Which orbitals need the T2′ condition

Example 1: sulfurous acid with its S–O4 bond stretched to 1.95 Å, in the valence orbitals of 6-31G

Sulfurous acid (H₂O₃S, SMILES OS(=O)O, with its heavy atoms numbered from the left), with its S–O4 bond stretched from 1.66 to 1.95 Å. Its nuclei are fixed at these points, in Å:
O1 0.176 1.078 −1.047
S −0.448 −0.152 −0.122
O3 0.367 −1.303 −0.422
O4 0.118 0.428 1.652
H5 0.997 0.843 −1.488
H6 0.894 −0.036 1.974
We keep 26 electrons in 18 localized RHF/6-31G valence orbitals, freeze 16 core electrons and leave out everything beyond the span of the intrinsic atomic orbitals (built on a minimal ANO-RCC basis). Filled in Hartree–Fock: 1 = sp(O1), 2 = p(O1), 3 = σ(O1–S), 4 = σ(O1–H5), 5 = sp(S), 6 = σ(S–O3), 7 = σ(S–O4), 8 = s(O3), 9 = p(O3), 10 = p′(O3), 11 = sp(O4), 12 = p(O4), 13 = σ(O4–H6). Empty: 14 = σ*(O1–S), 15 = σ*(O1–H5), 16 = σ*(S–O3), 17 = σ*(S–O4), 18 = σ*(O4–H6).

H is the Hamiltonian in these orbitals, defined by its integrals rounded to doubles, and E₀ is its lowest singlet energy, in this finite basis and not the continuum. Energies are in millihartree, measured from the Hartree–Fock energy, rounded to −622.91866 hartree. Hartree–Fock means the solution that our iterations reach, which need not be the lowest. Bounds are proved, rounding errors included, and other numbers are only computed. The bounds are rounded outwards, and the windows between them come from the printed numbers, as do percentages. A solve can stop short of its optimum, usually by under 0.1 millihartree, so two solves of the same program can differ slightly.

A lower bound L comes from a semidefinite program that writes H − L as a sum of squares, plus terms that vanish at this electron number and spin. The P, Q and G conditions supply the squares O†O in which O is a sum of terms a_p a_q (P), of terms a†_p a†_q (Q), or of terms a†_p a_q and a constant (G). The T2′ condition supplies (C + u)†(C + u) + (C + v)(C + v)†, whose three-body parts cancel. Here C is a sum of cubic terms a†_p a_q a_r, and u and v are sums of single annihilators. We use the doublet part of T2′, in which C has spin ½ and is a sum of terms E_pq a_r, where E_pq = a†_p↑ a_q↑ + a†_p↓ a_q↓. The dual program minimizes the energy over one- and two-electron density matrices that give the vanishing terms a zero mean and no allowed square a negative one. No real state need have these relaxed density matrices. A square's mean is a quadratic form in its coefficients, so each condition says that this form's matrix has no negative eigenvalue. To write it, we normal-order the terms with respect to Hartree–Fock, and count distinct products of spin-orbital operators as orthonormal.

An upper bound comes from a trial state, for which we try two or more choices of orbitals and starting point, suggested by a rough solve with T2′, and keep the most promising. Apart from the bound, we compute the state's second-order perturbation correction, from a random sample of its terms if there are too many to sum.

A selected-CI trial state of about 500,000 determinants in localized orbitals gives E₀ ≤ −180.7, and second-order perturbation theory would lower its energy by 0.15. P, Q and G give E₀ ≥ −209.4, so the window between the bounds is 28.7 wide.

The whole T2′ matrix has rows for 18³ = 5832 index triples pqr. It gives E₀ ≥ −182.5, a window of 1.8. To see which orbitals it needs, we now allow only the triples with at least two indices in a set A, and let u and v range over all orbitals. Each round tries adding each group of orbitals to A, and also loosening the rule so that a triple needs one index fewer in A, and keeps the change that gains most per new triple. We stop once we have 94% of the whole matrix's gain or 70% of its triples, or when only one group is left. A group's change in occupation is the sum of |occupation − Hartree–Fock occupation| over its orbitals.
group | orbitals | change in occupation in the trial state | in the relaxed density matrices of P, Q and G
filled(O1) | 1, 2 | 0.019 | 0.031
σ(O1–S) | 3, 14 | 0.097 | 0.112
σ(O1–H5) | 4, 15 | 0.044 | 0.056
sp(S) | 5 | 0.018 | 0.025
σ(S–O3) | 6, 16 | 0.065 | 0.077
σ(S–O4) | 7, 17 | 0.189 | 0.233
filled(O3) | 8–10 | 0.076 | 0.096
filled(O4) | 11, 12 | 0.015 | 0.024
σ(O4–H6) | 13, 18 | 0.047 | 0.059

Before trying a change, we find the lowest and the fifth-lowest eigenvalue of the enlarged T2′ matrix at the present relaxed density matrices, in thousandths. A negative eigenvalue is a violation, and any above −0.05 is shown as 0. We also find the excess pair energy: how much lower the relaxed density matrices put the mean of H's double excitations ij → ab, from occupied to empty orbitals, than the trial state does. It counts the excitations whose four indices would contain an allowed triple for the first time. We leave it out where it is negligible for every change, and altogether if the relaxed one-electron density matrix, with either none or all of the triples, is far from the trial state's.

We start with σ(S–O4), where the trial state changes the occupations most. That allows 2³ + 3·2²·16 = 200 triples and gives E₀ ≥ −209.4, a window of 28.7.

Round 1, with A = {7, 17}.
change | new triples | lowest eigenvalue | fifth | excess pair energy
filled(O1) | 536 | −1.8 | −0.7 | 3.4
σ(O1–S) | 536 | −3.9 | −2.7 | 7.8
σ(O1–H5) | 536 | −5.2 | −3.6 | 4.1
sp(S) | 232 | −2.2 | −0.7 | 2.3
σ(S–O3) | 536 | −4.3 | −2.3 | 6.4
filled(O3) | 900 | −3.7 | −2.2 | 3.8
filled(O4) | 536 | −1.9 | −0.7 | 1.7
σ(O4–H6) | 536 | −8.0 | −5.7 | 3.2
looser rule | 1536 | −15.4 | −6.8 | 5.9
Gains (here and below, from the unrounded bounds), largest first: looser rule 6.8, σ(O4–H6) 3.2, σ(O1–H5) 0.92, filled(O3) 0.87, σ(S–O3) 0.85, σ(O1–S) 0.66, sp(S) 0.28, filled(O4) 0.28, filled(O1) 0.15.
We add σ(O4–H6), which allows 4³ + 3·4²·14 = 736 triples and gives E₀ ≥ −206.2, a window of 25.5.

Round 2, with A = {7, 13, 17, 18}.
change | new triples | lowest eigenvalue | fifth | excess pair energy
filled(O1) | 776 | −1.6 | −1.1 | 3.4
σ(O1–S) | 776 | −5.2 | −3.6 | 7.8
σ(O1–H5) | 776 | −5.9 | −4.0 | 4.1
sp(S) | 364 | −2.5 | −0.9 | 2.4
σ(S–O3) | 776 | −4.4 | −2.4 | 6.1
filled(O3) | 1224 | −4.4 | −2.5 | 3.5
filled(O4) | 776 | −3.1 | −1.7 | 0.7
looser rule | 2352 | −10.3 | −6.3 | 5.1
Gains, largest first: looser rule 6.7, filled(O4) 2.5, σ(O1–S) 2.4, filled(O3) 1.8, σ(S–O3) 1.7, σ(O1–H5) 1.3, sp(S) 0.74, filled(O1) 0.47.
We add filled(O4), which allows 6³ + 3·6²·12 = 1512 triples and gives E₀ ≥ −203.7, a window of 23.0.

Round 3, with A = {7, 11–13, 17, 18}.
change | new triples | lowest eigenvalue | fifth | excess pair energy
filled(O1) | 920 | −2.2 | −1.3 | 3.3
σ(O1–S) | 920 | −5.2 | −3.5 | 7.5
σ(O1–H5) | 920 | −6.1 | −4.4 | 4.1
sp(S) | 448 | −2.6 | −1.1 | 2.3
σ(S–O3) | 920 | −5.1 | −2.7 | 5.7
filled(O3) | 1404 | −4.7 | −2.9 | 3.3
looser rule | 2592 | −8.9 | −6.2 | 4.6
Gains, largest first: looser rule 5.4, σ(S–O3) 2.2, filled(O3) 2.2, σ(O1–S) 2.0, σ(O1–H5) 1.6, sp(S) 1.0, filled(O1) 0.69.
We add σ(S–O3), which allows 8³ + 3·8²·10 = 2432 triples and gives E₀ ≥ −201.5, a window of 20.8.

Round 4, with A = {6, 7, 11–13, 16–18}.
change | new triples | lowest eigenvalue | fifth | excess pair energy
filled(O1) | 968 | −3.3 | −1.8 | 3.8
σ(O1–S) | 968 | −7.9 | −4.8 | 8.2
σ(O1–H5) | 968 | −8.0 | −5.6 | 4.8
sp(S) | 484 | −2.6 | −1.7 | 1.5
filled(O3) | 1440 | −4.3 | −3.1 | 2.2
looser rule | 2400 | −9.8 | −6.1 | 5.5
Gains, largest first: looser rule 9.5, σ(O1–S) 7.0, filled(O3) 4.7, σ(O1–H5) 3.3, filled(O1) 1.9, sp(S) 1.9.
We add σ(O1–S), which allows 10³ + 3·10²·8 = 3400 triples and gives E₀ ≥ −194.4, a window of 13.7.

Round 5, with A = {3, 6, 7, 11–14, 16–18}.
change | new triples | lowest eigenvalue | fifth | excess pair energy
filled(O1) | 920 | −2.7 | −1.6 | 1.6
σ(O1–H5) | 920 | −8.2 | −5.7 | 3.5
sp(S) | 472 | −1.8 | −1.3 | 0.3
filled(O3) | 1332 | −3.3 | −2.4 | 0.3
looser rule | 1920 | −8.8 | −5.2 | 1.6
Gains, largest first: looser rule 9.6, σ(O1–H5) 6.6, filled(O3) 4.3, filled(O1) 2.3, sp(S) 1.9.
We add σ(O1–H5), which allows 12³ + 3·12²·6 = 4320 triples and gives E₀ ≥ −187.8, a window of 7.1.

So 74% of the triples gain 21.6 of the possible 26.9, or 80%.

Example 2: fluorosilane with its Si–H5 bond stretched to 2.00 Å, in 6-31G

The definitions and methods carry over from above, with every symbol now referring to this example.

Fluorosilane (FH₃Si, SMILES F[SiH3]), with its Si–H5 bond stretched from 1.45 to 2.00 Å. Its nuclei are fixed at these points, in Å:
F 0.006 1.099 0
Si −0.032 −0.506 0
H3 −0.743 −0.868 1.216
H4 −0.743 −0.868 −1.216
H5 1.886 −1.073 0
We keep 14 electrons in 22 localized RHF/6-31G orbitals, and freeze 12 core electrons. Filled in Hartree–Fock: 1 = sp(F), 2 = pz(F), 3 = p(F), 4 = σ(F–Si), 5 = σ(Si–H3), 6 = σ(Si–H4), 7 = σ(Si–H5). Empty: 8 = σ*(F–Si), 9 = σ*(Si–H3), 10 = σ*(Si–H4), 11 = σ*(Si–H5). Outer (empty, and beyond the valence shells): 12–15 = s, px, py, pz on F; 16–19 = s, px, py, pz on Si; 20 = s on H3; 21 = s on H4; 22 = s on H5.

Energies are in millihartree, measured from the Hartree–Fock energy, rounded to −390.00614 hartree.

A selected-CI trial state of about 1 million determinants in localized orbitals gives E₀ ≤ −208.0, and second-order perturbation theory would lower its energy by 0.53. P, Q and G give E₀ ≥ −249.6, so the window between the bounds is 41.6 wide.

The whole T2′ matrix has rows for 22³ = 10648 index triples pqr. It gives E₀ ≥ −209.8, a window of 1.8. To see which orbitals it needs, we now allow only the triples with at least two indices in a set A, and let u and v range over all orbitals. Each round tries adding each group of orbitals to A, and keeps the change that gains most. Where two tries are the same up to symmetry, we may solve just one.
group | orbitals | change in occupation in the trial state | in the relaxed density matrices of P, Q and G
filled(F) | 1–3 | 0.056 | 0.088
σ(F–Si) | 4, 8 | 0.038 | 0.062
σ(Si–H3) | 5, 9 | 0.054 | 0.079
σ(Si–H4) | 6, 10 | 0.054 | 0.079
σ(Si–H5) | 7, 11 | 0.151 | 0.175
outer s(F) | 12 | 0.007 | 0.010
outer p(F) | 13–15 | 0.037 | 0.042
outer s(Si) | 16 | 0.003 | 0.006
outer p(Si) | 17–19 | 0.009 | 0.018
outer(H3) | 20 | 0.002 | 0.003
outer(H4) | 21 | 0.002 | 0.003
outer(H5) | 22 | 0.002 | 0.002

We start with σ(Si–H5), where the trial state changes the occupations most. That allows 2³ + 3·2²·20 = 248 triples and gives E₀ ≥ −249.2, a window of 41.2.

Round 1, with A = {7, 11}.
change | new triples | lowest eigenvalue | fifth | excess pair energy
filled(F) | 1152 | −9.8 | −3.8 | 15.1
σ(F–Si) | 680 | −7.7 | −5.3 | 10.2
σ(Si–H3) | 680 | −11.6 | −9.5 | 10.0
σ(Si–H4) | 680 | −11.6 | −9.5 | 10.0
outer s(F) | 292 | −2.4 | −0.3 | 0.7
outer p(F) | 1152 | −5.2 | −1.2 | 5.2
outer s(Si) | 292 | −1.0 | −0.4 | 0.5
outer p(Si) | 1152 | −3.0 | −1.7 | 2.1
outer(H3) | 292 | −0.4 | −0.2 | 0.3
outer(H4) | 292 | −0.4 | −0.2 | 0.3
outer(H5) | 292 | −0.6 | −0.4 | 0.1
Gains (here and below, from the unrounded bounds), largest first: σ(Si–H3) 3.8, σ(Si–H4) 3.8, filled(F) 2.7, σ(F–Si) 1.3, outer p(Si) 0.55, outer p(F) 0.27, outer s(Si) 0.12, outer(H5) 0.10, outer s(F) 0.05, outer(H3) 0.04, outer(H4) 0.04.
We add σ(Si–H3), which allows 4³ + 3·4²·18 = 928 triples and gives E₀ ≥ −245.4, a window of 37.4.

Round 2, with A = {5, 7, 9, 11}.
change | new triples | lowest eigenvalue | fifth | excess pair energy
filled(F) | 1620 | −8.6 | −5.5 | 15.0
σ(F–Si) | 1016 | −9.0 | −5.4 | 8.5
σ(Si–H4) | 1016 | −12.8 | −7.7 | 8.0
outer s(F) | 472 | −2.3 | −0.7 | 0.7
outer p(F) | 1620 | −4.6 | −2.7 | 4.9
outer s(Si) | 472 | −1.6 | −0.8 | 0.8
outer p(Si) | 1620 | −3.2 | −2.1 | 2.5
outer(H3) | 472 | −1.4 | −0.5 | 0.2
outer(H4) | 472 | −0.6 | −0.4 | 0.3
outer(H5) | 472 | −0.7 | −0.4 | 0.2
Gains, largest first: σ(Si–H4) 7.1, filled(F) 6.1, σ(F–Si) 4.4, outer p(Si) 2.4, outer p(F) 1.5, outer s(Si) 0.71, outer(H3) 0.65, outer(H5) 0.34, outer s(F) 0.33, outer(H4) 0.26.
We add σ(Si–H4), which allows 6³ + 3·6²·16 = 1944 triples and gives E₀ ≥ −238.3, a window of 30.3.

Round 3, with A = {5–7, 9–11}.
change | new triples | lowest eigenvalue | fifth | excess pair energy
filled(F) | 1944 | −7.7 | −5.4 | 13.7
σ(F–Si) | 1256 | −7.1 | −4.5 | 6.5
outer s(F) | 604 | −1.9 | −0.9 | 0.7
outer p(F) | 1944 | −3.8 | −2.5 | 4.2
outer s(Si) | 604 | −1.4 | −0.7 | 0.9
outer p(Si) | 1944 | −2.4 | −1.8 | 1.9
outer(H3) | 604 | −1.5 | −0.5 | 0.1
outer(H4) | 604 | −1.5 | −0.5 | 0.1
outer(H5) | 604 | −0.8 | −0.3 | 0.1
Gains, largest first: filled(F) 8.9, σ(F–Si) 6.2, outer p(Si) 3.2, outer p(F) 2.4, outer s(Si) 1.4, outer(H3) 0.88, outer(H4) 0.88, outer s(F) 0.66, outer(H5) 0.45.
We add filled(F), which allows 9³ + 3·9²·13 = 3888 triples and gives E₀ ≥ −229.4, a window of 21.4.

Round 4, with A = {1–3, 5–7, 9–11}.
change | new triples | lowest eigenvalue | fifth | excess pair energy
σ(F–Si) | 1436 | −6.7 | −3.1 | 6.6
outer s(F) | 712 | −1.6 | −0.9 | 1.5
outer p(F) | 2160 | −3.5 | −1.3 | 3.4
outer s(Si) | 712 | −0.9 | −0.5 | 0.2
outer p(Si) | 2160 | −1.9 | −1.5 | 0.8
outer(H3) | 712 | −1.3 | −0.3 | 0.1
outer(H4) | 712 | −1.3 | −0.3 | 0.1
outer(H5) | 712 | −0.6 | −0.2 | 0.1
Gains, largest first: σ(F–Si) 14.7, outer p(F) 7.6, outer p(Si) 3.2, outer s(F) 2.4, outer s(Si) 1.2, outer(H3) 0.74, outer(H4) 0.74, outer(H5) 0.40.
We add σ(F–Si), which allows 11³ + 3·11²·11 = 5324 triples and gives E₀ ≥ −214.7, a window of 6.7.

Round 5, with A = {1–11}.
change | new triples | lowest eigenvalue | fifth
outer s(F) | 724 | −0.9 | −0.3
outer p(F) | 2124 | −1.4 | −0.7
outer s(Si) | 724 | −0.7 | −0.3
outer p(Si) | 2124 | −1.1 | −0.4
outer(H3) | 724 | −0.9 | −0.2
outer(H4) | 724 | −0.9 | −0.2
outer(H5) | 724 | −0.4 | −0.1
Gains, largest first: outer p(F) 2.6, outer p(Si) 1.6, outer s(F) 1.5, outer s(Si) 0.84, outer(H3) 0.55, outer(H4) 0.55, outer(H5) 0.28.
We add outer p(F), which allows 14³ + 3·14²·8 = 7448 triples and gives E₀ ≥ −212.1, a window of 4.1.

So 70% of the triples gain 37.5 of the possible 39.8, or 94%.